A lower bound worked in full for PNP with P1–N–P2 at 135°, (5e, 4o)

The model geometry is linear, with these bond lengths in Å: each P–N 1.57. From there the angle P1–N–P2 is set to 135°. H is the Coulomb Hamiltonian of 5 electrons in the 4 natural orbitals of a ²B₂ CASSCF/cc-pVDZ solution, with 16 inner orbitals (8 a₁, 1 a₂, 1 b₁, 6 b₂) kept full.

Orbitals (C2v labels; main atomic weights):
1 (b₁): π(P–N); N 2p 67%, P 3p 32%
2 (a₂): nonbonding π; P 3p 100%
3 (b₂): nonbonding; P 3p 99%
4 (b₁): π*(P–N); P 3p 67%, N 2p 29%

With E_pq = Σ_σ a†_pσ a_qσ, and leaving out the constant energy of the nuclei and inner orbitals, H = Σ h_pq E_pq + ½ Σ (pq|rs)(E_pq E_rs − δ_qr E_ps). The integrals below, rounded to whole millihartrees (mEh), define this finite model, whose lower bounds say nothing about the continuum. Those not related to them by permutation symmetry are zero.
h₁₁ = −1820, h₂₂ = −1350, h₃₃ = −1350, h₄₄ = −1319, h₁₄ = 141
(11|11) = 482, (22|22) = 296, (33|33) = 297, (44|44) = 315, (11|22) = 289, (11|33) = 276, (11|44) = 345, (22|33) = 271, (22|44) = 292, (33|44) = 272
(12|12) = 45, (13|13) = 4, (14|14) = 77, (23|23) = 13, (24|24) = 97, (34|34) = 9
(11|14) = −113, (12|24) = 59, (13|34) = 5, (14|22) = 9, (14|33) = 2, (14|44) = −32

Enclose its lowest doublet energy E by a trial state and a certificate short enough to check.

Energy bounds are rounded outwards (lower ones down, upper ones up), and floors on eigenvalues and the certificate's constant are rounded down. Gaps come from the printed energies.

The determinant Φ with occupations |2210⟩ has E₀ = 2h₁₁ + 2h₂₂ + h₃₃ + (11|11) + (22|22) + 4(11|22) + 2(11|33) + 2(22|33) − 2(12|12) − (13|13) − (23|23) = −4769. These orthogonal functions have its spin:
E₄₂²Φ/2, with coupling to Φ (24|24) = 97, lies −2h₂₂ + 2h₄₄ − (22|22) + (44|44) − 4(11|22) + 4(11|44) − 2(22|33) + 2(33|44) + 2(12|12) − 2(14|14) + (23|23) − (34|34) = 247 above it
E₄₁²Φ/2, with coupling to Φ (14|14) = 77, lies −2h₁₁ + 2h₄₄ − (11|11) + (44|44) − 4(11|22) − 2(11|33) + 4(22|44) + 2(33|44) + 2(12|12) + (13|13) − 2(24|24) − (34|34) = 730 above it
On Φ and these, H − E₀ has the lower triangle [0; 97, 247; 77, 45, 730]. The coefficients 1, −0.33, −0.08 give E ≤ −4769 − 42.3937/1.1153 ≤ −4807.01. Full CI, which is numerically exact, gives E ≤ −4807.151, so the correlation energy E₀ − E is 38.151 mEh.

On 5 electrons, H is a sum over pairs of K = (h + h′)/4 + v, where h and h′ act on the pair's two electrons and v is their repulsion. A doublet has on average 4 singlet and 6 triplet pairs. Each costs at least K's lowest eigenvalue for its spin (the D condition). The normalized pair 11 has 2×(−1820)/4 + 482 = −428.0, and 12 has (−1820 − 1350)/4 + 289 ± 45. Here are K's blocks, as rounded lower triangles, each with a floor on its eigenvalues that was proved by exact elimination.
Singlet 11, 14, 22, 33, 44: [−428.0; −110.0, −362.8; 45.0, 83.4, −379.0; 4.0, 7.1, 13.0, −378.0; 77.0, 4.6, 97.0, 9.0, −344.5] ≥ −554.7
Singlet 12, 24: [−458.5; 103.3, −278.3] ≥ −505.5
Singlet 13, 34: [−512.5; 42.3, −386.3] ≥ −525.4
Singlet 23: −391.0
Triplet 12, 24: [−548.5; 14.8, −472.3] ≥ −551.3
Triplet 13, 34: [−520.5; −32.3, −404.3] ≥ −528.9
Triplet 14: at least −516.8
Triplet 23: −417.0
So E ≥ −4×554.7 − 6×551.3 = −5526.6, a gap of 1886% of the correlation energy.

Holes give the Q condition. The full shell has the Fock elements F₁₁ = −1820 + 482 + 2×289 − 45 + 2×276 − 4 + 2×345 − 77 = 356, F₂₂ = −1350 + 296 + 2×289 − 45 + 2×271 − 13 + 2×292 − 97 = 495, F₃₃ = −1350 + 297 + 2×276 − 4 + 2×271 − 13 + 2×272 − 9 = 559, F₄₄ = −1319 + 315 + 2×345 − 77 + 2×292 − 97 + 2×272 − 9 = 631 and F₁₄ = −46, and the energy tr(h + F) = −3798. Its 3 holes have −F for h and the same repulsion, and form 1.5 singlet and 1.5 triplet pairs.
Singlet 11, 14, 22, 33, 44: [126.0; −127.3, −71.5; 45.0, 83.4, −199.0; 4.0, 7.1, 13.0, −262.0; 77.0, −12.7, 97.0, 9.0, −316.0] ≥ −381.0
Singlet 12, 24: [−91.5; 91.0, −174.0] ≥ −232.7
Singlet 13, 34: [−177.5; 30.0, −314.0] ≥ −320.4
Singlet 23: −243.0
Triplet 12, 24: [−181.5; 27.0, −368.0] ≥ −371.9
Triplet 13, 34: [−185.5; −20.0, −332.0] ≥ −334.7
Triplet 14: −225.5
Triplet 23: −269.0
So E ≥ −3798 − 1.5×381.0 − 1.5×371.9 ≥ −4927.4, a gap of 315%.

Subtracting squares first does better. Let γ_pq = ⟨E_pq⟩ and Γ_pq,rs = Σ_στ ⟨a†_pσ a†_qτ a_sτ a_rσ⟩ = Γ_qp,sr = Γ_rs,pq in a real state, so that ⟨H⟩ = Σ h_pq γ_pq + ½ Σ (pr|qs) Γ_pq,rs. ‖B‖² is ⟨B†B⟩ summed over any spin components, P†_pq = a†_p↑a†_q↓ + a†_q↑a†_p↓ (one term if p = q), T†_pq creates a normalized triplet pair, and σ_pq = a†_p σ a_q with Pauli's matrices.
s₁ = ‖E₂₄ + 0.75E₁₂ + 0.37E₄₂ + 0.06E₂₁‖² = 0.0036γ₁₁ + 0.6994γ₂₂ + γ₄₄ + 0.12γ₁₄ + 0.5661Γ₁₂,₂₁ + 1.1369Γ₂₄,₄₂ + 0.09Γ₁₁,₂₂ + 0.675Γ₁₂,₂₄ + 1.5444Γ₁₄,₂₂ + 0.74Γ₂₂,₄₄
s₂ = ‖P†₁₄ − 0.84P†₁₁ − 0.06P†₄₄‖² = 2.7092 − 1.7056γ₁₁ − 1.0036γ₄₄ + 1.8γ₁₄ + 0.3528Γ₁₁,₁₁ + Γ₁₄,₁₄ + Γ₁₄,₄₁ + 0.0018Γ₄₄,₄₄ − 1.68Γ₁₁,₁₄ + 0.0504Γ₁₁,₄₄ − 0.12Γ₁₄,₄₄
s₃ = ‖σ₁₄ − 0.33σ₂₂ − 0.13σ₄₁‖² = 0.0507γ₁₁ + 0.3267γ₂₂ + 3γ₄₄ − 2.0338Γ₁₄,₁₄ − 1.0169Γ₁₄,₄₁ − 0.3267Γ₂₂,₂₂ + 0.78Γ₁₁,₄₄ + 1.1484Γ₁₂,₂₄ + 0.5742Γ₁₂,₄₂
s₄ = ‖P†₁₁ + 0.33P†₂₂ + 0.24P†₄₄‖² = 1.1665 − γ₁₁ − 0.1089γ₂₂ − 0.0576γ₄₄ + 0.5Γ₁₁,₁₁ + 0.05445Γ₂₂,₂₂ + 0.0288Γ₄₄,₄₄ + 0.33Γ₁₁,₂₂ + 0.24Γ₁₁,₄₄ + 0.0792Γ₂₂,₄₄
s₅ = ‖T†₁₄‖² = 3 − 1.5γ₁₁ − 1.5γ₄₄ + 0.5Γ₁₄,₁₄ − 0.5Γ₁₄,₄₁
s₆ = ‖P†₃₃ + 0.89P†₂₂ + 0.24P†₄₄‖² = 1.8497 − 0.7921γ₂₂ − γ₃₃ − 0.0576γ₄₄ + 0.39605Γ₂₂,₂₂ + 0.5Γ₃₃,₃₃ + 0.0288Γ₄₄,₄₄ + 0.89Γ₂₂,₃₃ + 0.2136Γ₂₂,₄₄ + 0.24Γ₃₃,₄₄
s₇ = ‖T†₁₂ + 0.46T†₂₄‖² = 3.6348 − 1.5γ₁₁ − 1.8174γ₂₂ − 0.3174γ₄₄ + 1.38γ₁₄ + 0.5Γ₁₂,₁₂ − 0.5Γ₁₂,₂₁ + 0.1058Γ₂₄,₂₄ − 0.1058Γ₂₄,₄₂ + 0.46Γ₁₂,₂₄ − 0.46Γ₁₂,₄₂
s₈ = ‖T†₁₃ + 0.21T†₃₄‖² = 3.1323 − 1.5γ₁₁ − 1.56615γ₃₃ − 0.06615γ₄₄ + 0.63γ₁₄ + 0.5Γ₁₃,₁₃ − 0.5Γ₁₃,₃₁ + 0.02205Γ₃₄,₃₄ − 0.02205Γ₃₄,₄₃ + 0.21Γ₁₃,₃₄ − 0.21Γ₁₃,₄₃
s₉ = ‖σ₄₄ + 0.63σ₁₄‖² = 4.1907γ₄₄ − 0.7938Γ₁₄,₁₄ − 0.3969Γ₁₄,₄₁ − 3Γ₄₄,₄₄ − 3.78Γ₁₄,₄₄

In ⟨H⟩ − 81s₁ − 138s₂ − 44s₃ − 101s₄ − 61.3s₅ − 12s₆ − 27.9s₇ − 20.7s₈ − 8.9s₉, these coefficients change:
constant: −2.7092×138 − 1.1665×101 − 3×61.3 − 1.8497×12 − 3.6348×27.9 − 3.1323×20.7 ≥ −864.04
γ₁₁: −1820 − 0.0036×81 + 1.7056×138 − 0.0507×44 + 101 + 1.5×61.3 + 1.5×27.9 + 1.5×20.7 ≈ −1321.3
γ₂₂: −1350 − 0.6994×81 − 0.3267×44 + 0.1089×101 + 0.7921×12 + 1.8174×27.9 ≈ −1349.82
γ₃₃: −1350 + 12 + 1.56615×20.7 ≈ −1305.58
γ₄₄: −1319 − 81 + 1.0036×138 − 3×44 + 0.0576×101 + 1.5×61.3 + 0.0576×12 + 0.3174×27.9 + 0.06615×20.7 − 4.1907×8.9 ≈ −1322.12
γ₁₄: 282 − 0.12×81 − 1.8×138 − 1.38×27.9 − 0.63×20.7 ≈ −27.66
Γ₁₁,₁₁: 241 − 0.3528×138 − 0.5×101 ≈ 141.81
Γ₁₂,₁₂: 289 − 0.5×27.9 = 275.05
Γ₁₂,₂₁: 45 − 0.5661×81 + 0.5×27.9 ≈ 13.1
Γ₁₃,₁₃: 276 − 0.5×20.7 = 265.65
Γ₁₃,₃₁: 4 + 0.5×20.7 = 14.35
Γ₁₄,₁₄: 345 − 138 + 2.0338×44 − 0.5×61.3 + 0.7938×8.9 ≈ 272.9
Γ₁₄,₄₁: 77 − 138 + 1.0169×44 + 0.5×61.3 + 0.3969×8.9 ≈ 17.93
Γ₂₂,₂₂: 148 + 0.3267×44 − 0.05445×101 − 0.39605×12 ≈ 152.12
Γ₂₄,₂₄: 292 − 0.1058×27.9 ≈ 289.05
Γ₂₄,₄₂: 97 − 1.1369×81 + 0.1058×27.9 ≈ 7.86
Γ₃₃,₃₃: 148.5 − 0.5×12 = 142.5
Γ₃₄,₃₄: 272 − 0.02205×20.7 ≈ 271.54
Γ₃₄,₄₃: 9 + 0.02205×20.7 ≈ 9.46
Γ₄₄,₄₄: 157.5 − 0.0018×138 − 0.0288×101 − 0.0288×12 + 3×8.9 ≈ 180.7
Γ₁₁,₁₄: −226 + 1.68×138 = 5.84
Γ₁₁,₂₂: 45 − 0.09×81 − 0.33×101 = 4.38
Γ₁₁,₄₄: 77 − 0.0504×138 − 0.78×44 − 0.24×101 ≈ 11.48
Γ₁₂,₂₄: 118 − 0.675×81 − 1.1484×44 − 0.46×27.9 ≈ −0.04
Γ₁₂,₄₂: 18 − 0.5742×44 + 0.46×27.9 ≈ 5.57
Γ₁₃,₃₄: 10 − 0.21×20.7 ≈ 5.65
Γ₁₃,₄₃: 4 + 0.21×20.7 ≈ 8.35
Γ₁₄,₂₂: 118 − 1.5444×81 ≈ −7.1
Γ₁₄,₄₄: −64 + 0.12×138 + 3.78×8.9 ≈ −13.8
Γ₂₂,₃₃: 13 − 0.89×12 = 2.32
Γ₂₂,₄₄: 97 − 0.74×81 − 0.0792×101 − 0.2136×12 ≈ 26.5
Γ₃₃,₄₄: 9 − 0.24×12 = 6.12
Sharing each, unrounded, among its equal moments gives new integrals, and a new K.
Singlet 11, 14, 22, 33, 44: [−377.02; −0.76, −370.03; 4.38, −5.02, −370.66; 4.00, 7.07, 2.32, −367.79; 11.48, −14.65, 26.50, 6.12, −299.66] ≥ −380.08
Singlet 12, 24: [−379.63; −0.69, −371.07] ≥ −379.69
Singlet 13, 34: [−376.72; 3.54, −375.92] ≥ −379.89
Singlet 23: at least −379.85
Triplet 12, 24: [−405.82; 0.65, −386.80] ≥ −405.85
Triplet 13, 34: [−405.42; 2.11, −394.84] ≥ −405.83
Triplet 14: at least −405.88
Triplet 23: at least −405.85
So E ≥ −864.04 − 4×380.08 − 6×405.88 = −4819.64, a gap of 33%, and with the short trial state −4819.64 ≤ E ≤ −4807.01.

What each square buys, with the weights optimized afresh each time:
square | E ≥ with those up to it | E ≥ with all but it
s₁ | −5357 | −5164
s₂ | −5194 | −5184
s₃ | −5016 | −5033
s₄ | −4920.8 | −4945.5
s₅ | −4862.6 | −4912.3
s₆ | −4854.4 | −4827.2
s₇ | −4850.0 | −4851.0
s₈ | −4838.0 | −4850.0
s₉ | −4818.6 | −4838.0

A semidefinite program over all squares of aa, a†a† and a†a (DQG) certifies −4808.682 (a gap of 4.0%, in 0.03 s). Adding T1 and T2′, the sums of two squares of cubic operators whose three-electron terms cancel, gives −4807.152 (exact but for rounding).